A lower bound from overlapping impurity models for a C₁₄H₁₄ non-Kekulé diradical with one hexagon in the Hubbard model

The molecule is C₁₄H₁₄, with the SMILES [CH2]C(=C)C(=C)c1ccc(C=C)cc1[CH2]. Its 14 carbons, numbered in that order, have one π orbital each, and the 14 bonds are 1–2–3, 4–5, 6–7–8–9–10–11, 12–13–14, 2–4, 4–6, 6–13 and 9–12. The Hamiltonian is H = −t Σ hᵢⱼ + U Σ nᵢ↑nᵢ↓, where hᵢⱼ = Σσ (c†ᵢσ cⱼσ + h.c.) hops along a bond. Here t = 1 and U = 1.5, so energies are in units of t.

We bound E₀, the lowest energy of this finite lattice model with 14 π electrons, by writing H as small impurity models plus free electrons.

Bounds are rounded outwards (lower ones down, upper ones up). Gaps and their percentages come from the printed numbers.

The Hückel levels are ±2.343, ±1.936, ±1.506, ±1.187, ±0.878, ±0.562 and 0 (twice), so 14 free electrons leave an open shell, with two in the two orbitals at 0. The best determinant found, which breaks spin symmetry with |n↑ − n↓| up to 0.68, gives −11.987 and a matrix-product state of bond dimension 320 gives E₀ ≤ −12.500. The difference, 0.513, serves as the correlation energy.

Let P be the spin-summed density matrix of free electrons at a temperature τ. For τ = 0.3, the best of seven tried for single atoms, the chemical potential is 0.00 and the occupations, each rounded from its full value, are over 1.99 (×2), 1.99, 1.96, 1.90, 1.73, 1.00 (×2), 0.27, 0.10, 0.04, 0.01 and under 0.01 (×2). In P, atom i is tied to just one other orbital, its bath fᵢ ∝ Σ Pᵢⱼcⱼ over j ≠ i. Since 1.5n↑n↓ = 0.75(n − 1)² + 0.75(n − 1), we take from H, for each atom, the two-orbital piece 0.75(nᵢ − 1)² − vΣσ(c†ᵢσfᵢσ + h.c.), with fᵢ normalized. What remains has no interaction, and the lowest energies of all the parts add up to a lower bound, although the fᵢ overlap. A piece's lowest energy is 0.375 − √(0.140625 + 4v²). Below, fᵢ is row i of 100P, rounded and without its smallest entries, for the first of the equivalent atoms; v is tuned; and the slack is the piece's mean in the symmetry-averaged trial state less its bound.

atoms | fᵢ ∝ | v | energy ≥ | slack
1, 3 | 63c₂ − 17c₅ − 8c₆ + 3c₈ + 3c₁₄ | 0.17 | −0.1312 | 0.089
2 | 63c₁ + 63c₃ + 38c₄ − 6c₇ − 4c₁₃ | 0.92 | −1.5029 | 0.044
4 | 72c₅ + 45c₆ + 38c₂ − 11c₁₄ − 9c₈ + 4c₁₀ − 3c₁₂ | 0.51 | −0.7118 | 0.037
5 | 72c₄ − 17c₁ − 17c₃ − 16c₇ − 11c₁₃ + 8c₉ − 4c₁₁ | 0.21 | −0.1881 | 0.062
6 | 58c₇ + 46c₁₃ + 45c₄ − 18c₉ + 9c₁₁ − 8c₁ − 8c₃ | 0.32 | −0.3668 | 0.086
7 | 67c₈ + 58c₆ − 23c₁₂ − 16c₅ − 8c₁₀ − 8c₁₄ − 6c₂ | 0.49 | −0.6743 | 0.030
8 | 67c₇ + 54c₉ − 18c₁₃ − 17c₁₁ − 9c₄ + 3c₁ + 3c₃ | 0.34 | −0.4016 | 0.069
9 | 59c₁₂ + 54c₈ + 45c₁₀ − 18c₆ − 10c₁₄ + 8c₅ | 0.43 | −0.5633 | 0.045
10 | 81c₁₁ + 45c₉ − 8c₇ − 5c₁₃ + 4c₄ | 0.5 | −0.6931 | 0.022
11 | 81c₁₀ − 19c₁₂ − 17c₈ + 9c₆ + 5c₁₄ − 4c₅ | 0.28 | −0.2990 | 0.028
12 | 59c₉ + 54c₁₃ − 23c₇ − 19c₁₁ − 3c₄ | 0.29 | −0.3157 | 0.078
13 | 64c₁₄ + 54c₁₂ + 46c₆ − 18c₈ − 11c₅ − 5c₁₀ − 4c₂ | 0.8 | −1.2684 | 0.035
14 | 64c₁₃ − 11c₄ − 10c₉ − 8c₇ + 5c₁₁ + 3c₁ + 3c₃ | 0.19 | −0.1589 | 0.102

The 14 pieces add up to at least −7.4063. H's one-body matrix less theirs has eigenvalues e = ±1.3528, ±0.9136, ±0.4046, ±0.2397, ±0.1369, ±0.0015 and 0 (twice), and the remainder is Σ e(n − 1) over those orbitals. With 14 electrons Σ e(n − 1) is at least −6.099, so E₀ ≥ −6.099 − 7.4063 = −13.5053. The 14 pieces' slacks add up to 0.816, which is 81% of the 1.0053 between this and the upper bound.

With P unrounded, τ sets how far the baths reach. A piece can also be a bond with its baths (orthogonalized to it and each other), any one-body terms and tuned shares of U. Each bound is found and verified in about 0.2 s for atoms and 1.2 s for bonds, and gaps are shares of the correlation energy.

τ | neighbours' share of Σ Pᵢⱼ², i ≠ j | E₀ ≥ from 14 atoms | gap | E₀ ≥ from 14 bonds | gap
0.1 | 90% | −13.598 | 214% | −12.860 | 70%
0.2 | 91% | −13.542 | 203% | −12.847 | 68%
0.3 | 93% | −13.494 | 194% | −12.837 | 66%
0.5 | 96% | −13.554 | 205% | −12.836 | 65%
0.7 | 98% | −13.686 | 231% | −12.853 | 69%
1 | 99% | −13.844 | 262% | −12.891 | 76%
2 | 99.9% | −14.041 | 300% | −12.974 | 92%

Without baths, the bounds and gaps are −16.824 (843%) for atoms, −15.329 (551%) for bonds, −14.056 (303%) for triples and −13.159 (128%) for connected sets of four. At best, −12.836 ≤ E₀ ≤ −12.500. At other U, the best of those temperatures give:

U | best determinant | E₀ ≤ | τ | E₀ ≥ from atoms | gap | τ | E₀ ≥ from bonds | gap
0.5 | −15.183 | −15.244 | 0.1 | −15.576 | 544% | 0.1 | −15.342 | 161%
1 | −13.566 | −13.804 | 0.2 | −14.472 | 281% | 0.2 | −14.019 | 90%
2 | −10.497 | −11.327 | 0.5 | −12.627 | 157% | 0.7 | −11.748 | 51%
4 | −6.446 | −7.808 | 1 | −9.798 | 146% | 1 | −8.403 | 44%
8 | −3.427 | −4.461 | 2 | −6.303 | 178% | 2 | −4.975 | 50%